Josephson array at offset charge 1/2 on the Kekulé honeycomb lattice: moment bootstrap

On the infinite Kekulé honeycomb lattice (disjoint hexagons, joined by link bonds), each site has a phase θ and an integer charge n = −i∂/∂θ. A site has 2 hexagon bonds and 1 link bond. With ν = n − 1/2 and θ_ij = θ_i − θ_j,
H = ½ Σ ν_i² + (1/6) Σ_⟨ij⟩ ν_i ν_j − ¼ Σ_hexagon cos θ_ij − (1/8) Σ_link cos θ_ij.
Bound the ground-state energy per site, e.

Bounds and proved ranges are rounded outwards (lower ends down, upper ends up). Gaps come from the rounded bounds.

A first lower bound is an uncertainty relation. Let C + iS = ¼ Σ_hexagon exp i(θ − θ_j) + (1/8) exp i(θ − θ_link) around a site, so that C² + S² ≤ 25/64. For A = ν − iS, A†A ≥ 0 reads ν² ≥ C − S². Using 2ν_i ν_j ≥ −ν_i² − ν_j², a site's energy is at least ¼ν² − ½C ≥ ¼C² − ¼C − 25/256, so e ≥ −41/256. Using instead ν² ≥ 1/4 and C ≤ 5/8 gives −1/4.

Trial states give the upper bounds 0.0206 from a mean-field product with ⟨n⟩ = 0.50 and |⟨exp iθ⟩| = 0.65; 0.0014 from a product of clusters of 4 sites.

The bootstrap works with the moments of a large periodic lattice's ground state, which stays a ground state when averaged over the space group, complex conjugation, the global phase and (θ, ν) → (−θ, −ν). Let 1 be a neighbour of site 0 across a hexagon bond and 2 be a neighbour across a link bond, and average over the choices. Products are Weyl-ordered. Then
e = ½⟨ν²⟩ + (1/6)⟨ν₀ν₁⟩ + (1/12)⟨ν₀ν₂⟩ − ¼⟨cos(θ₀ − θ₁)⟩ − (1/16)⟨cos(θ₀ − θ₂)⟩.
Minimizing this under constraints that the ground state obeys gives a lower bound. For any operators O, the matrix ⟨O†O′⟩ is positive (positivity), and ⟨[H, O]⟩ = 0 (stationarity). As no O can lower the energy, the matrix G(O, O′) = ½⟨O†[H, O′] + O′†[H, O]⟩ is positive too (stability). For example,
G(ν, ν) = ¼⟨cos(θ₀ − θ₁)⟩ + (1/16)⟨cos(θ₀ − θ₂)⟩
G(exp(iθ), exp(iθ)) = 1/2

The first rung is positivity for the operators 1, ν₀, and ν_j and exp ±iθ_0j for the 3 neighbours j of site 0. Later rungs add stationarity and stability, which grow with the moments in use, and these groups of operators (not counting any that the first rung has):
phases (19 operators): exp iθ within three steps
far (51 operators): ν and exp iθ_ij on bonds with an end within two steps
two-step (18 operators): exp iθ_ik for two-step paths ijk that contain site 0
doubles (24 operators): exp 2iθ_ij on bonds at site 0, and exp ±i(θ_ji + θ_jk) for paths ijk that contain site 0
kicks (20 operators): exp iθ_i times 1, ν_i, ν_j or exp iθ_ij on the same bonds
currents (12 operators): ν_i exp ±iθ_ij there
integers: ⟨O†N(N − 1)O′⟩ is positive for phase factors O, as N = n₀ or n₀ + n_j is a whole number
Each dual certificate is checked in interval arithmetic. Its residual is controlled by a priori bounds from ⟨ν²⟩ ≤ 2.1, which holds because e is at most the energy of n = 0.

Each row keeps the earlier constraints. Where there was a choice, the first column shows the gap that each candidate would leave, and the best was taken. Gaps to 0.0014 are relative to the best trial state's gain over the state n = 0, which is 3/16 − 0.0014 = 0.1861.
gap if added | added | moments | largest matrix | e ≥ | gap | seconds (other candidates excluded)
– | first rung | 13 | 11 | −0.1050 | 57% | 0.03
phases 57%, far 51%, two-step 49%, doubles 43%, kicks 40%, currents 40%, integers 51%, stationarity 57%, stability 57% | kicks | 40 | 20 | −0.0733 | 40% | 0.02
phases 37%, far 37%, two-step 38%, doubles 40%, currents 40%, integers 35%, stationarity 40%, stability 38% | integers | 72 | 20 | −0.0634 | 35% | 0.02
phases 31%, far 28%, two-step 32%, doubles 35%, currents 33%, stationarity 35%, stability 35% | far | 153 | 62 | −0.0516 | 28% | 0.1
phases 28%, two-step 28%, doubles 28%, currents 25%, stationarity 28%, stability 28% | currents | 183 | 74 | −0.0445 | 25% | 0.2
phases 24%, two-step 24%, doubles 23%, stationarity 24%, stability 25% | doubles | 357 | 98 | −0.0408 | 23% | 0.3
phases 22%, two-step 21%, stationarity 22%, stability 23% | two-step | 570 | 116 | −0.0384 | 21% | 0.6
phases 21%, stationarity 21%, stability 21% | stationarity | 570 | 116 | −0.0382 | 21% | 0.7
phases 21%, stability 21% | stability | 1254 | 116 | −0.0379 | 21% | 5
– | phases | 1511 | 116 | −0.0379 | 21% | 6
The last rung has 118 stationarity equations. Its gap is 30% without integers, 25% without currents, 24% without far, 23% without doubles, 22% without two-step and still 21% without any one of stationarity, stability, phases or kicks.

Some optimal moments of the first and last rungs follow. They are uncertified, and quantities at an optimum use their unrounded values. Extremizing a moment on the last rung, with the energy held below the best trial state's, proves a range for it. A dash marks a first-rung moment that isn't in e, or a range that wasn't calculated.
moment | first rung | last rung | proved range
⟨ν²⟩ | 0.14 | 0.30 | 0.25 to 0.47
⟨cos(θ₀ − θ₁)⟩ | 0.53 | 0.51 | 0.23 to 0.61
⟨cos(θ₀ − θ₂)⟩ | 0.51 | 0.44 | 0.003 to 0.60
⟨ν₀ν₁⟩ | −0.053 | −0.137 | –
⟨cos(2θ₀ − 2θ₁)⟩ | – | 0.050 | –
In all, −0.0379 ≤ e ≤ 0.0014.

With kicks, integers, far, currents and doubles added, at other Josephson couplings:
factor | e ≥ | trial state's e | ⟨ν²⟩
1/4 | 0.0523 | 0.0600 | 0.249 to 0.281
1/2 | 0.026 | 0.053 | 0.24 to 0.37
2 | −0.212 | −0.161 | 0.25 to 0.72
4 | −0.626 | −0.566 | 0.34 to 1.08